A lower bound worked in full for H₂AlBr, (4e, 4o)

The model geometry is planar C2v, with these bond lengths in Å: Al–Br 2.26; each Al–H 1.58. Angle: H1–Al–H2 125°. H is the Coulomb Hamiltonian of 4 electrons in the 4 natural orbitals of a ¹A₁ CASSCF/cc-pVDZ solution, with 23 inner orbitals (12 a₁, 1 a₂, 4 b₁, 6 b₂) kept full.

Orbitals (C2v labels; main atomic weights; outer means beyond the valence shells):
1 (b₁): Br 4pπ
2 (a₁): σ(Al–Br); Br 4p 78%
3 (a₁), 4 (b₁): outer Br d

With E_pq = Σ_σ a†_pσ a_qσ, and leaving out the constant energy of the nuclei and inner orbitals, H = Σ h_pq E_pq + ½ Σ (pq|rs)(E_pq E_rs − δ_qr E_ps). The integrals below, rounded to whole millihartrees (mEh), define this finite model, whose lower bounds say nothing about the continuum. Those not related to them by permutation symmetry are zero.
h₁₁ = −1621, h₂₂ = −1703, h₃₃ = −1017, h₄₄ = −977, h₁₄ = 96, h₂₃ = −97
(11|11) = 439, (22|22) = 448, (33|33) = 432, (44|44) = 415, (11|22) = 391, (11|33) = 399, (11|44) = 403, (22|33) = 427, (22|44) = 410, (33|44) = 398
(12|12) = 28, (13|13) = 48, (14|14) = 73, (23|23) = 94, (24|24) = 70, (34|34) = 15
(11|14) = −30, (11|23) = 19, (12|13) = −9, (12|24) = −18, (12|34) = −7, (13|24) = 25, (13|34) = −1, (14|22) = −42, (14|23) = −52, (14|33) = −28, (14|44) = −33, (22|23) = 50, (23|33) = 34, (23|44) = 27, (24|34) = 2

Enclose its lowest singlet energy E by a trial state and a certificate short enough to check.

Energy bounds are rounded outwards (lower ones down, upper ones up), and floors on eigenvalues and the certificate's constant are rounded down. Gaps come from the printed energies.

The determinant Φ with occupations |2200⟩ has E₀ = 2h₁₁ + 2h₂₂ + (11|11) + (22|22) + 4(11|22) − 2(12|12) = −4253. These orthogonal functions have its spin:
E₃₂E₄₁Φ, with squared norm 4 and coupling to Φ −2(13|24) + 4(14|23) = −258
E₃₂²Φ/2, with coupling to Φ (23|23) = 94, lies −2h₂₂ + 2h₃₃ − (22|22) + (33|33) − 4(11|22) + 4(11|33) + 2(12|12) − 2(13|13) = 1348 above it
E₄₁²Φ/2, with coupling to Φ (14|14) = 73
E₄₂²Φ/2, with coupling to Φ (24|24) = 70
E₃₁²Φ/2, with coupling to Φ (13|13) = 48
On Φ and these, H − E₀ has the lower triangle [0; −258, 5798; 94, −194, 1348; 73, −194, 0, 1256; 70, −36, 15, 28, 1377; 48, −36, 28, 15, 0, 1213]. The coefficients 1, 0.04, −0.06, −0.05, −0.05, −0.04 give E ≤ −4253 − 25.0163/1.0166 ≤ −4277.60. Full CI, which is numerically exact, gives E ≤ −4278.666, so the correlation energy E₀ − E is 25.666 mEh.

On 4 electrons, H is a sum over pairs of K = (h + h′)/3 + v, where h and h′ act on the pair's two electrons and v is their repulsion. A singlet has on average 3 singlet and 3 triplet pairs. Each costs at least K's lowest eigenvalue for its spin (the D condition). The normalized pair 11 has 2×(−1621)/3 + 439 = −641.7, and 12 has (−1621 − 1703)/3 + 391 ± 28. Here are K's blocks, as rounded lower triangles, each with a floor on its eigenvalues that was proved by exact elimination.
Singlet 11, 14, 22, 23, 33, 44: [−641.7; 2.8, −390.0; 28.0, −25.5, −687.3; −12.7, 18.0, 25.0, −385.7; 48.0, −1.4, 94.0, 2.4, −246.0; 73.0, −1.4, 70.0, 2.8, 15.0, −236.3] ≥ −720.7
Singlet 12, 13, 24, 34: [−689.0; −22.3, −432.3; −28.0, −59.0, −413.3; −27.0, 3.0, −3.3, −251.7] ≥ −696.6
Triplet 12, 13, 24, 34: [−745.0; −4.3, −528.3; −8.0, 45.0, −553.3; 77.0, −5.0, −7.3, −281.7] ≥ −757.8
Triplet 14, 23: [−536.0; −32.0, −573.7] ≥ −592.0
So E ≥ −3×720.7 − 3×757.8 = −4435.5, a gap of 611% of the correlation energy.

Holes give the Q condition. The full shell has the Fock elements F₁₁ = −1621 + 439 + 2×391 − 28 + 2×399 − 48 + 2×403 − 73 = 1055, F₂₂ = −1703 + 448 + 2×391 − 28 + 2×427 − 94 + 2×410 − 70 = 1009, F₃₃ = −1017 + 432 + 2×399 − 48 + 2×427 − 94 + 2×398 − 15 = 1706, F₄₄ = −977 + 415 + 2×403 − 73 + 2×410 − 70 + 2×398 − 15 = 1702, F₁₄ = −88 and F₂₃ = 86, and the energy tr(h + F) = 154. Its 4 holes have −F for h and the same repulsion, and form 3 singlet and 3 triplet pairs.
Singlet 11, 14, 22, 23, 33, 44: [−264.3; −0.9, −443.0; 28.0, −25.5, −224.7; −12.7, 18.0, 30.2, −384.0; 48.0, −1.4, 94.0, 7.5, −705.3; 73.0, −5.2, 70.0, 2.8, 15.0, −719.7] ≥ −740.5
Singlet 12, 13, 24, 34: [−269.0; −18.7, −473.3; −30.7, −59.0, −423.7; −27.0, 0.3, 0.3, −723.0] ≥ −724.7
Triplet 12, 13, 24, 34: [−325.0; −0.7, −569.3; −5.3, 45.0, −563.7; 77.0, −2.3, −3.7, −753.0] ≥ −766.5
Triplet 14, 23: [−589.0; −32.0, −572.0] ≥ −613.7
So E ≥ 154 − 3×740.5 − 3×766.5 = −4367.0, a gap of 344%.

Subtracting squares first does better. Let γ_pq = ⟨E_pq⟩ and Γ_pq,rs = Σ_στ ⟨a†_pσ a†_qτ a_sτ a_rσ⟩ = Γ_qp,sr = Γ_rs,pq in a real state, so that ⟨H⟩ = Σ h_pq γ_pq + ½ Σ (pr|qs) Γ_pq,rs. ‖B‖² is ⟨B†B⟩ summed over any spin components, and P†_pq = a†_p↑a†_q↓ + a†_q↑a†_p↓ (one term if p = q).
s₁ = ‖P†₂₄ + 0.9P†₁₃ − 0.4P†₁₂‖² = 3.94 − 0.97γ₁₁ − 1.16γ₂₂ − 0.81γ₃₃ − γ₄₄ + 0.8γ₁₄ + 0.72γ₂₃ + 0.16Γ₁₂,₁₂ + 0.16Γ₁₂,₂₁ + 0.81Γ₁₃,₁₃ + 0.81Γ₁₃,₃₁ + Γ₂₄,₂₄ + Γ₂₄,₄₂ − 0.72Γ₁₂,₁₃ − 0.8Γ₁₂,₂₄ − 0.72Γ₁₂,₃₁ − 0.8Γ₁₂,₄₂ + 1.8Γ₁₃,₂₄ + 1.8Γ₁₃,₄₂
s₂ = ‖E₂₃ − 0.77E₁₄ + 0.14E₃₂ − 0.12E₄₁‖² = 0.0144γ₁₁ + 0.0196γ₂₂ + γ₃₃ + 0.5929γ₄₄ + 0.6073Γ₁₄,₄₁ + 1.0196Γ₂₃,₃₂ + 0.1848Γ₁₁,₄₄ − 0.4556Γ₁₂,₄₃ − 1.5736Γ₁₃,₄₂ + 0.28Γ₂₂,₃₃
s₃ = ‖E₂₄ + 0.85E₁₃ + 0.1E₄₂ + 0.08E₃₁‖² = 0.0064γ₁₁ + 0.01γ₂₂ + 0.7225γ₃₃ + γ₄₄ + 0.7289Γ₁₃,₃₁ + 1.01Γ₂₄,₄₂ + 0.136Γ₁₁,₃₃ + 0.33Γ₁₂,₃₄ + 1.716Γ₁₄,₃₂ + 0.2Γ₂₂,₄₄
s₄ = ‖P†₁₁ + 0.89P†₂₂ + 0.11P†₄₄ + 0.1P†₃₃‖² = 1.8142 − γ₁₁ − 0.7921γ₂₂ − 0.01γ₃₃ − 0.0121γ₄₄ + 0.5Γ₁₁,₁₁ + 0.39605Γ₂₂,₂₂ + 0.005Γ₃₃,₃₃ + 0.00605Γ₄₄,₄₄ + 0.89Γ₁₁,₂₂ + 0.1Γ₁₁,₃₃ + 0.11Γ₁₁,₄₄ + 0.089Γ₂₂,₃₃ + 0.0979Γ₂₂,₄₄ + 0.011Γ₃₃,₄₄
s₅ = ‖E₂₁ − 0.61E₁₂ − 0.11E₁₃‖² = γ₁₁ + 0.3721γ₂₂ + 0.0121γ₃₃ + 0.1342γ₂₃ + 1.3721Γ₁₂,₂₁ + 0.0121Γ₁₃,₃₁ − 1.22Γ₁₁,₂₂ − 0.22Γ₁₁,₂₃ + 0.1342Γ₁₂,₃₁
s₆ = ‖P†₂₂ − 0.8P†₁₄ + 0.74P†₂₃ + 0.1P†₃₃‖² = 3.3852 − 0.64γ₁₁ − 1.5476γ₂₂ − 0.5576γ₃₃ − 0.64γ₄₄ − 1.628γ₂₃ + 0.64Γ₁₄,₁₄ + 0.64Γ₁₄,₄₁ + 0.5Γ₂₂,₂₂ + 0.5476Γ₂₃,₂₃ + 0.5476Γ₂₃,₃₂ + 0.005Γ₃₃,₃₃ − 1.6Γ₁₄,₂₂ − 1.184Γ₁₄,₂₃ − 1.184Γ₁₄,₃₂ − 0.16Γ₁₄,₃₃ + 1.48Γ₂₂,₂₃ + 0.1Γ₂₂,₃₃ + 0.148Γ₂₃,₃₃
s₇ = ‖P†₂₂ − 0.9P†₁₁ + 0.05P†₃₃ + 0.01P†₄₄‖² = 1.8126 − 0.81γ₁₁ − γ₂₂ − 0.0025γ₃₃ − 0.0001γ₄₄ + 0.405Γ₁₁,₁₁ + 0.5Γ₂₂,₂₂ + 0.00125Γ₃₃,₃₃ + 0.00005Γ₄₄,₄₄ − 0.9Γ₁₁,₂₂ − 0.045Γ₁₁,₃₃ − 0.009Γ₁₁,₄₄ + 0.05Γ₂₂,₃₃ + 0.01Γ₂₂,₄₄ + 0.0005Γ₃₃,₄₄
s₈ = ‖E₁₃ − 0.85E₂₄ − 0.01E₃₁‖² = 0.0001γ₁₁ + γ₃₃ + 0.7225γ₄₄ + 1.0001Γ₁₃,₃₁ + 0.7225Γ₂₄,₄₂ − 0.02Γ₁₁,₃₃ + 0.017Γ₁₂,₃₄ − 1.7Γ₁₄,₃₂
s₉ = ‖E₁₄ + 0.77E₂₃ − 0.02E₃₂ − 0.01E₄₁‖² = 0.0001γ₁₁ + 0.0004γ₂₂ + 0.5929γ₃₃ + γ₄₄ + 1.0001Γ₁₄,₄₁ + 0.5933Γ₂₃,₃₂ − 0.02Γ₁₁,₄₄ − 0.0554Γ₁₂,₄₃ + 1.5404Γ₁₃,₄₂ − 0.0308Γ₂₂,₃₃

In ⟨H⟩ − 41.2s₁ − 201s₂ − 171s₃ − 169s₄ − 97.1s₅ − 24s₆ − 6s₇ − 32.6s₈ − 29s₉, these coefficients change:
constant: −3.94×41.2 − 1.8142×169 − 3.3852×24 − 1.8126×6 ≥ −561.05
γ₁₁: −1621 + 0.97×41.2 − 0.0144×201 − 0.0064×171 + 169 − 97.1 + 0.64×24 + 0.81×6 − 0.0001×32.6 − 0.0001×29 ≈ −1492.91
γ₂₂: −1703 + 1.16×41.2 − 0.0196×201 − 0.01×171 + 0.7921×169 − 0.3721×97.1 + 1.5476×24 + 6 − 0.0004×29 ≈ −1519.99
γ₃₃: −1017 + 0.81×41.2 − 201 − 0.7225×171 + 0.01×169 − 0.0121×97.1 + 0.5576×24 + 0.0025×6 − 32.6 − 0.5929×29 ≈ −1344.06
γ₄₄: −977 + 41.2 − 0.5929×201 − 171 + 0.0121×169 + 0.64×24 + 0.0001×6 − 0.7225×32.6 − 29 ≈ −1261.12
γ₁₄: 192 − 0.8×41.2 = 159.04
γ₂₃: −194 − 0.72×41.2 − 0.1342×97.1 + 1.628×24 ≈ −197.62
Γ₁₁,₁₁: 219.5 − 0.5×169 − 0.405×6 = 132.57
Γ₁₂,₁₂: 391 − 0.16×41.2 ≈ 384.41
Γ₁₂,₂₁: 28 − 0.16×41.2 − 1.3721×97.1 ≈ −111.82
Γ₁₃,₁₃: 399 − 0.81×41.2 ≈ 365.63
Γ₁₃,₃₁: 48 − 0.81×41.2 − 0.7289×171 − 0.0121×97.1 − 1.0001×32.6 ≈ −143.79
Γ₁₄,₁₄: 403 − 0.64×24 = 387.64
Γ₁₄,₄₁: 73 − 0.6073×201 − 0.64×24 − 1.0001×29 ≈ −93.43
Γ₂₂,₂₂: 224 − 0.39605×169 − 0.5×24 − 0.5×6 ≈ 142.07
Γ₂₃,₂₃: 427 − 0.5476×24 ≈ 413.86
Γ₂₃,₃₂: 94 − 1.0196×201 − 0.5476×24 − 0.5933×29 ≈ −141.29
Γ₂₄,₂₄: 410 − 41.2 = 368.8
Γ₂₄,₄₂: 70 − 41.2 − 1.01×171 − 0.7225×32.6 ≈ −167.46
Γ₃₃,₃₃: 216 − 0.005×169 − 0.005×24 − 0.00125×6 ≈ 215.03
Γ₄₄,₄₄: 207.5 − 0.00605×169 − 0.00005×6 ≈ 206.48
Γ₁₁,₂₂: 28 − 0.89×169 + 1.22×97.1 + 0.9×6 ≈ 1.45
Γ₁₁,₂₃: −18 + 0.22×97.1 ≈ 3.36
Γ₁₁,₃₃: 48 − 0.136×171 − 0.1×169 + 0.045×6 + 0.02×32.6 ≈ 8.77
Γ₁₁,₄₄: 73 − 0.1848×201 − 0.11×169 + 0.009×6 + 0.02×29 ≈ 17.9
Γ₁₂,₁₃: 38 + 0.72×41.2 ≈ 67.66
Γ₁₂,₂₄: −36 + 0.8×41.2 = −3.04
Γ₁₂,₃₁: −18 + 0.72×41.2 − 0.1342×97.1 ≈ −1.37
Γ₁₂,₃₄: 50 − 0.33×171 − 0.017×32.6 ≈ −6.98
Γ₁₂,₄₂: −84 + 0.8×41.2 = −51.04
Γ₁₂,₄₃: −104 + 0.4556×201 + 0.0554×29 ≈ −10.82
Γ₁₃,₂₄: −14 − 1.8×41.2 = −88.16
Γ₁₃,₄₂: −104 − 1.8×41.2 + 1.5736×201 − 1.5404×29 ≈ 93.46
Γ₁₄,₂₂: −36 + 1.6×24 = 2.4
Γ₁₄,₂₃: −14 + 1.184×24 ≈ 14.42
Γ₁₄,₃₂: 50 − 1.716×171 + 1.184×24 + 1.7×32.6 = −159.6
Γ₁₄,₃₃: −2 + 0.16×24 = 1.84
Γ₂₂,₂₃: 100 − 1.48×24 = 64.48
Γ₂₂,₃₃: 94 − 0.28×201 − 0.089×169 − 0.1×24 − 0.05×6 + 0.0308×29 ≈ 20.87
Γ₂₂,₄₄: 70 − 0.2×171 − 0.0979×169 − 0.01×6 ≈ 19.19
Γ₂₃,₃₃: 68 − 0.148×24 ≈ 64.45
Γ₃₃,₄₄: 15 − 0.011×169 − 0.0005×6 ≈ 13.14
Sharing each, unrounded, among its equal moments gives new integrals, and a new K.
Singlet 11, 14, 22, 23, 33, 44: [−730.13; −4.94, −623.80; 1.45, 1.70, −729.19; 2.38, −72.59, −0.99, −682.11; 8.77, 1.30, 20.87, −1.01, −465.98; 17.90, −9.18, 19.19, 2.83, 13.14, −427.79] ≥ −732.08
Singlet 12, 13, 24, 34: [−731.72; 0.21, −723.82; −0.53, 2.65, −725.70; −8.90, −2.49, −3.94, −455.39] ≥ −732.10
Triplet 12, 13, 24, 34: [−508.07; 1.58, −436.24; −2.51, −90.81, −390.77; 1.92, 0.49, −7.94, −485.39] ≥ −508.28
Triplet 14, 23: [−436.94; 87.01, −399.54] ≥ −507.24
So E ≥ −561.05 − 3×732.10 − 3×508.28 = −4282.19, a gap of 14%, and with the short trial state −4282.19 ≤ E ≤ −4277.60.

What each square buys, with the weights optimized afresh each time:
square | E ≥ with those up to it | E ≥ with all but it
s₁ | −4405.7 | −4295.7
s₂ | −4378.8 | −4341.3
s₃ | −4369.8 | −4321.9
s₄ | −4361.3 | −4369.2
s₅ | −4309.4 | −4360.3
s₆ | −4293.3 | −4290.7
s₇ | −4291.2 | −4291.3
s₈ | −4283.8 | −4284.4
s₉ | −4281.6 | −4283.8

A semidefinite program over all squares of aa, a†a† and a†a (DQG) certifies −4279.080 (a gap of 1.6%, in 0.02 s). Adding T1 and T2′, the sums of two squares of cubic operators whose three-electron terms cancel, gives −4278.672 (a gap of 0.023%, in 0.04 s).